Band minimum with Rashba spin–orbit coupling and a Zeeman term, in a hexagonal lattice with plane group p6

A spin-½ particle in the infinite plane has H = p² + 0.6 p₁σy − 0.6 p₂σx + 0.1 σz + V, where p₁ and p₂ are the components of −i∇ along ∇x and across it (on the side of ∇y), and

V = 0.5 C₁ − 0.3 C₂ + 0.2 C₃
C₁ = cos x + cos y + cos(x − y)
C₂ = cos(3x − y) + cos(2x − 3y) + cos(x + 2y)
C₃ = cos(3x − 2y) + cos(2x + y) + cos(x − 3y)

The coordinates are the phases bᵢ·r of the cell's reciprocal basis, so ∇² = ∂x² + ∂x∂y + ∂y², with energies in units of ħ²b₁²/2m. Reciprocal vectors G = (h, j) have integer entries, and |G|² = h² + hj + j². Bound its least energy E₁ over all Bloch vectors.

Bounds are rounded outwards (lower ones down, upper ones up), and squared distances are rounded up. Percentages come from the printed numbers.

Term by term V ≥ −(0.5×3 + 0.3×3 + 0.2×3) = −3, and subdividing the cell proves V ≥ v = −1.4. First bound E₀, the least energy of p² + V, whose eigenfunction is positive and so fully symmetric.

function | t = p² | mean square
f₁ = 1 | 0 | 1
f₂ = cos x + cos y + cos(x − y) | 1 | 3/2
f₃ = cos(2x − y) + cos(x − 2y) + cos(x + y) | 3 | 3/2
f₄ = cos 2x + cos 2y + cos(2x − 2y) | 4 | 3/2
f₅ = cos(3x − y) + cos(2x − 3y) + cos(x + 2y) | 7 | 3/2
f₆ = cos(3x − 2y) + cos(2x + y) + cos(x − 3y) | 7 | 3/2
f₇ = cos 3x + cos 3y + cos(3x − 3y) | 9 | 3/2
f₈ = cos(4x − 2y) + cos(2x − 4y) + cos(2x + 2y) | 12 | 3/2
f₉ = cos(4x − y) + cos(3x − 4y) + cos(x + 3y) | 13 | 3/2
f₁₀ = cos(4x − 3y) + cos(3x + y) + cos(x − 4y) | 13 | 3/2

C₁f₁ = f₂
C₂f₁ = f₅
C₃f₁ = f₆
Vf₁ = 0.5 f₂ − 0.3 f₅ + 0.2 f₆
C₁f₂ = (3/2) f₁ + f₂ + f₃ + (1/2) f₄
C₂f₂ = (1/2) f₃ + (1/2) f₄ + (1/2) f₆ + (1/2) f₇ + (1/2) f₈ + (1/2) f₉
C₃f₂ = (1/2) f₃ + (1/2) f₄ + (1/2) f₅ + (1/2) f₇ + (1/2) f₈ + (1/2) f₁₀
Vf₂ = 0.75 f₁ + 0.5 f₂ + 0.45 f₃ + 0.2 f₄ + 0.1 f₅ − 0.15 f₆ − 0.05 f₇ − 0.05 f₈ − 0.15 f₉ + 0.1 f₁₀

Orthogonal to f₁ and f₂, p² + V ≥ t + v ≥ 3 − 1.4 = 1.6. So E = −0.272 is a lower bound if the Schur complement of p² + V − E on f₁ and f₂ is nonnegative. Each other function lowers that by at most the product of its couplings over t + v − E, which leaves [[a, b], [b, c]], with
a = 0.272 − 0.195/5.872 ≥ 0.2387
c = 2.658 − 0.30375/1.872 − 0.06/2.872 − 0.04875/5.872 − 0.00375/7.872 − 0.00375/10.872 − 0.04875/11.872 ≥ 2.4616
|b| = |0.75 + 0.09/5.872| ≤ 0.7654
As a > 0 and ac ≥ b², E₀ ≥ −0.272. From above, f₁ + u f₂ has energy (1.5 u + 2.25 u²)/(1 + 1.5 u²), and u = −0.29 gives E₀ ≤ −0.218. More functions give −0.2578 ≤ E₀ ≤ −0.2577.

Without V the least energy is min [p² − √(0.36 p² + 0.01)] = −53/450, so E₁ ≥ −1.518. Multiplying the minimizing spinor plane wave by that eigenfunction gives E₁ ≤ E₀ − 53/450 ≤ −0.375. Completing squares, H = (p₁ + 0.3σy)² + (p₂ − 0.3σx)² − 0.18 + 0.1σz + V. A gauge field, even a matrix one, can't bring the kinetic energy below that of the spinor's modulus, so this diamagnetic inequality gives E₁ ≥ E₀ − 0.18 − 0.1 ≥ −0.538. Or give a share s of p² to the spin terms and the rest to V, and add the two parts' least energies. These rows include the best of s = 0.1, 0.2, …, 0.9:

s | spin part ≥ | lattice part ≥ | E₁ ≥
0.3 | −0.309 | −0.316 | −0.625
0.5 | −0.194 | −0.374 | −0.568
0.7 | −0.149 | −0.464 | −0.613

V's symmetries, with the spin turned to match, leave 1/6 of the zone, a triangle with corners Γ = (0, 0), K′ = (2/3, −1/3) and K = (1/3, 1/3). Keep 218 spinor waves, and use H ≥ p² − 0.6 |p| − 1.5 on the rest, with |p| ≥ |G| − max |k|, in a Schur complement at energy 0.4, to get a lower matrix. Cut the domain into cells, and let μ be the lower matrix's least eigenvalue at k, which is at most the lowest band there. For any point c, μ − |k − c|² is concave in k, so its least value at the corners bounds the whole cell. With rounded entries, eight triangles give E₁ ≥ −0.424:

corners | μ there | c | squared distance to c | least difference
Γ, (1/6, −1/12), (1/6, 1/6) | −0.393, −0.399, −0.403 | (0.11, 0.08) | 0.028, 0.021, 0.016 | −0.421
(1/6, −1/12), (1/3, −1/6), (1/6, 1/6) | −0.399, −0.403, −0.403 | (0.25, 0) | 0.021, 0.021, 0.021 | −0.424
(1/6, 1/6), (1/4, 0), (1/3, 1/12) | −0.403, −0.402, −0.395 | (0.22, 0.09) | 0.005, 0.007, 0.013 | −0.409
(1/6, 1/6), (1/3, 1/12), K | −0.403, −0.395, −0.393 | (0.24, 0.24) | 0.017, 0.019, 0.027 | −0.420
(1/4, 0), (1/3, −1/6), (1/3, 1/12) | −0.402, −0.403, −0.395 | (0.33, −0.06) | 0.006, 0.012, 0.022 | −0.417
(1/3, −1/6), (1/2, 0), (1/3, 1/12) | −0.403, −0.379, −0.395 | (0.35, −0.07) | 0.012, 0.038, 0.022 | −0.417
(1/3, −1/6), K′, (1/2, 0) | −0.403, −0.393, −0.379 | (0.48, −0.19) | 0.019, 0.029, 0.041 | −0.422
(1/3, 1/12), (1/2, 0), K | −0.395, −0.379, −0.393 | (0.35, 0.19) | 0.014, 0.031, 0.019 | −0.412

Ritz's value at about (0.303, −0.150), found by the bisection below, gives E₁ ≤ −0.402324. The slack is the distance to the best upper bound, as a share of E₀ − E₁ ≈ 0.145. Now bisect the worst cell repeatedly, each half keeping its parent's bound if that is better. Here the corner values and distances aren't rounded.

method | E₁ ≥ | slack | time
diamagnetic | −0.538 | 94% | –
sharing, s = 0.5 | −0.568 | 114% | –
one triangle | −0.504 | 70% | 70 ms
eight triangles | −0.423 | 14% | 0.8 s
30 triangles | −0.4056 | 2.3% | 2.9 s
120 triangles | −0.40244 | 0.080% | 11 s
500 triangles | −0.402326 | 0.0014% | 33 s

So −0.402326 ≤ E₁ ≤ −0.402324. At Γ the band is at least −0.393, so the minimum isn't there. The spin terms gain between 1.22 and 1.23 times what they do without V. At other couplings:

spin–orbit terms times | E₀ − E₁ | without V | a near-best k
0.5 | [0.107, 0.108] | 0.100 | (0, 0)
1 | [0.144, 0.145] | 0.118 | (0.30, −0.15)
1.5 | [0.309, 0.310] | 0.215 | (0.33, 0.33)